Partition function of an Ising antiferromagnet on a 2×4 grid with both diagonals

Spins σ = ±1 on sites a to h have H = −ΣJσσ′ over 16 bonds.
J = −1: ab, ae, af, bc, be, bf, bg, cd, cf, cg, ch, dg, dh, ef, fg, gh
Bound ln Z at kT = 2.

Bounds are rounded outwards (lower ones down, upper ones up), and the gaps between them come from the printed numbers.

As a trial state, keep only the tree af, bc, be, cf, ch, dg, fg. Correlations multiply along it, with t = tanh(1/2) = 0.4621, so the other bonds' J⟨σσ⟩ are: ab via fc, t³; ae via fcb, −t⁴; bf via c, −t²; bg via cf, t³; cd via fg, t³; cg via f, −t²; dh via gfc, −t⁴; ef via bc, t³; gh via fc, t³. Gibbs–Bogoliubov adds (−2t² + 5t³ − 2t⁴)/T to 8 ln 2 + 7 ln cosh(1/2), so ln Z ≥ 6.373. Retuning the tree's correlations gives 6.380, with fg moving most, to −0.51.

If a random tree contains each bond with probability ρ, then H is the mean of tree models with couplings J/ρ, and convexity bounds ln Z from above. With the three trees
ab, ae, cg, dg, ef, fg, gh
ab, be, bf, bg, cf, ch, dh
ae, af, bc, be, cd, cg, ch
equally likely, ln Z ≤ 8 ln 2 + (10/3) ln cosh(3/4) + (11/3) ln cosh(3/2) ≤ 9.543. Over all 2,304 spanning trees, ρ is the effective resistance: 1/3 on bf, cg; 5/12 on bc, bg, cf, fg; 11/24 on ab, af, be, cd, ch, dg, ef, gh; 1/2 on ae, dh. That gives 9.390.

Any n sites can hold Σρ ≤ n − 1, and within that limit the best ρ evens out |J|/ρ. The densest part is the whole graph, with Σ|J| = 16 for seven tree bonds. So ln Z ≤ 8 ln 2 + 7 ln cosh(8/7) ≤ 9.372, whatever the signs.

Splitting Z by the relative signs of some spins merges them into one, which feels the sum of their fields. Each line bounds one branch's ln Z with its own best ρ, after any constant ΣJσσ′/T among the merged spins.
b = f: field −2a − 2c − 2e − 2g; −1/2 + 7 ln 2 + 6 ln cosh(5/4) ≤ 8.167
b = −f: field 0; 1/2 + 7 ln 2 + 3 ln cosh(1) + ln cosh(1/2) ≤ 6.774
b = f = c: field −2a − d − 2e − 3g − h; −3/2 + 6 ln 2 + ln cosh(3/2) + 4 ln cosh(5/4) ≤ 6.058
b = f = −c: field −2a + d − 2e − g + h; 1/2 + 6 ln 2 + 2 ln cosh(5/4) + 3 ln cosh(1) ≤ 7.232
b = −f = c: field −d − g − h; 1/2 + 6 ln 2 + 3 ln cosh(1) + ln cosh(1/2) ≤ 6.081
b = −f = −c: field d + g + h; 1/2 + 6 ln 2 + 3 ln cosh(1) + ln cosh(1/2) ≤ 6.081
b = f = c = d: field −2a − 2e − 4g − 2h; −2 + 5 ln 2 + ln cosh(2) + ln cosh(3/2) + 2 ln cosh(5/4) ≤ 4.918
b = f = c = −d: field −2a − 2e − 2g; −1 + 5 ln 2 + 2 ln cosh(5/4) + ln cosh(1) + ln cosh(1/2) ≤ 4.292
b = f = −c = d: field −2a − 2e − 2g; 1 + 5 ln 2 + 2 ln cosh(5/4) + ln cosh(1) + ln cosh(1/2) ≤ 6.292
b = f = −c = −d: field −2a − 2e + 2h; 5 ln 2 + 2 ln cosh(5/4) + ln cosh(1) + ln cosh(1/2) ≤ 5.292
b = −f = c = d: field −2g − 2h; 5 ln 2 + 2 ln cosh(5/4) + ln cosh(1/2) ≤ 4.858
b = −f = c = −d: field 0; 1 + 5 ln 2 + 2 ln cosh(1/2) ≤ 4.706
b = −f = −c = d: field 0; 1 + 5 ln 2 + 2 ln cosh(1/2) ≤ 4.706
b = −f = −c = −d: field 2g + 2h; 5 ln 2 + 2 ln cosh(5/4) + ln cosh(1/2) ≤ 4.858
The table sums Z over these branches and those of further splits, giving each its own retuned tree for the lower bound. The spins are picked greedily for the upper bound, in an untimed search. Gaps are relative to ln Z − 8 ln 2, which by enumeration is 1.197.
spins merged | ln Z ≥ | ln Z ≤ | gap | time
bf | 6.580 | 8.389 | 151% | 0.06 s
bfc | 6.602 | 7.896 | 108% | 0.1 s
bfcd | 6.711 | 7.264 | 46% | 0.1 s
bfcda | 6.734 | 6.909 | 15% | 0.1 s

Of twelve rings of 3 bonds, all are frustrated; of 17 rings of 4 bonds, none is frustrated. Enumeration gives the levels −8 (×2), −6 (×8), −4 (×40), −2 (×80), … and ln Z = 6.742. Bethe's choice ρ = 1 gives 7.467, which the bounds already show to be too high. At other temperatures, without branching, ln Z is bounded as follows.
T | tree ≥ | exact | reweighted ≤
8 | 5.59 | 5.65 | 5.83
4 | 5.75 | 5.91 | 6.64
1 | 9.18 | 9.39 | 16.77
1/2 | 16.76 | 16.77 | 32.70